A Delsarte–Yudin test of a Reed–Solomon code of length 5 and dimension 2 over GF(9) as a ground state of 1/r² on S³⁹

N = 81 classical particles lie on the unit sphere in ℝ⁴⁰, and r is the chord between two. The energy E sums 1/r² over all 3240 pairs, and E₀ is its minimum. The candidate is the values of all polynomials of degree below 2 over GF(9) at 5 fixed points, with each symbol replaced by a vertex of a regular simplex in ℝ⁸ centred at 0 and the whole vector normalized.

Bounds are rounded outwards (lower ones down, upper ones up). Unlike other decimals, differences from a bound (also as percentages) use its printed value.

Words that differ in w places have the inner product 1 − (9/40)w. Any 2 symbols determine a word, so inclusion–exclusion counts its partners as 40 at w = 4, 40 at w = 5.

With t = x·y = 1 − r²/2, a pair has f(t) = 1/(2 − 2t). The zonal polynomials of S³⁹ are P₁ = t, P₂ = (40t² − 1)/39, P₃ = (14t³ − t)/13, P₄ = (616t⁴ − 84t² + 1)/533, … Decimals are calculated from unrounded values, and then rounded.
t | partners n | f | P₂ | P₃ | P₄
−1/8 | 40 | 4/9 | −1/104 | 25/3328 | −83/272896
1/10 | 40 | 5/9 | −1/65 | −43/6500 | 277/666250
So E/N = ½ Σ n f = 20. The candidate's structure factors S_k = 1 + Σ n P_k are S₁ = 0, S₂ = 0, S₃ = 10773/10400, S₄ = 1.0045, so it's a 2-design. Any configuration's S_k are sums of squares, and for h = Σ c_k P_k,
2E/N = 81c₀ − h(1) + Σ n (f − h) + Σ_(k≥1) c_k S_k.
A bound needs h ≤ f and c₁, c₂, … ≥ 0.

Interpolating f at its own −1/8, −1/8, 1/10, 1/10 gives Newton coefficients 4/9, 32/81, 320/729, 3200/6561, and h = 3364/6561 + (24574/45927) P₁ + (364/729) P₂ + (20800/45927) P₃. It proves E₀/N ≥ 19.765, and misses the candidate by (c₃S₃)/2 ≈ 0.235.

In an ideal 3-design, the 80 partners would have Σt = −1, Σt² = 41/40, Σt³ = −1. Gauss quadrature puts them at the roots of 1600t² + 1560t − 1, that is at −0.9756, 0.0006, with weights 1.08, 78.92. Let h touch f nearby. The divided differences of f at −29/30, −29/30, 0, 0 are
order 0: 15/59, 15/59, 1/2, 1/2
order 1: 450/3481, 15/59, 1/2
order 2: 450/3481, 15/59
order 3: 450/3481
Newton's products expand as
t + 29/30 = 29/30 + P₁
(t + 29/30)² = 1727/1800 + (29/15) P₁ + (39/40) P₂
(t + 29/30)²t = 29/600 + (6337/6300) P₁ + (377/200) P₂ + (13/14) P₃
So h = 3547/6962 + (24817/48734) P₁ + (1287/3481) P₂ + (2925/24367) P₃. The slack f − h = (450/3481)(t + 29/30)²t²/(1 − t) is nonnegative on [−1, 1). Hence E₀/N ≥ (81c₀ − h(1))/2 = (81 × 3547/6962 − 89/59)/2, and
19.879 ≤ E₀/N ≤ 20.000.

These bounds differ by 0.121, which is 22% of the 0.541 saved over random positions. Of the slack, 21.1% comes from t = −1/8, 27.2% from t = 1/10 and 51.7% from S₃. The candidate is not a ground state: numerical descent reaches a verified E/N ≤ 19.883, which is below the candidate's E/N by 0.117, or 97% of the gap. So 19.879 ≤ E₀/N ≤ 19.883.

Lower degrees give 19.75 (degree 1, contacts at −0.013) and 19.87 (degree 2, contacts at −1, 0.0003).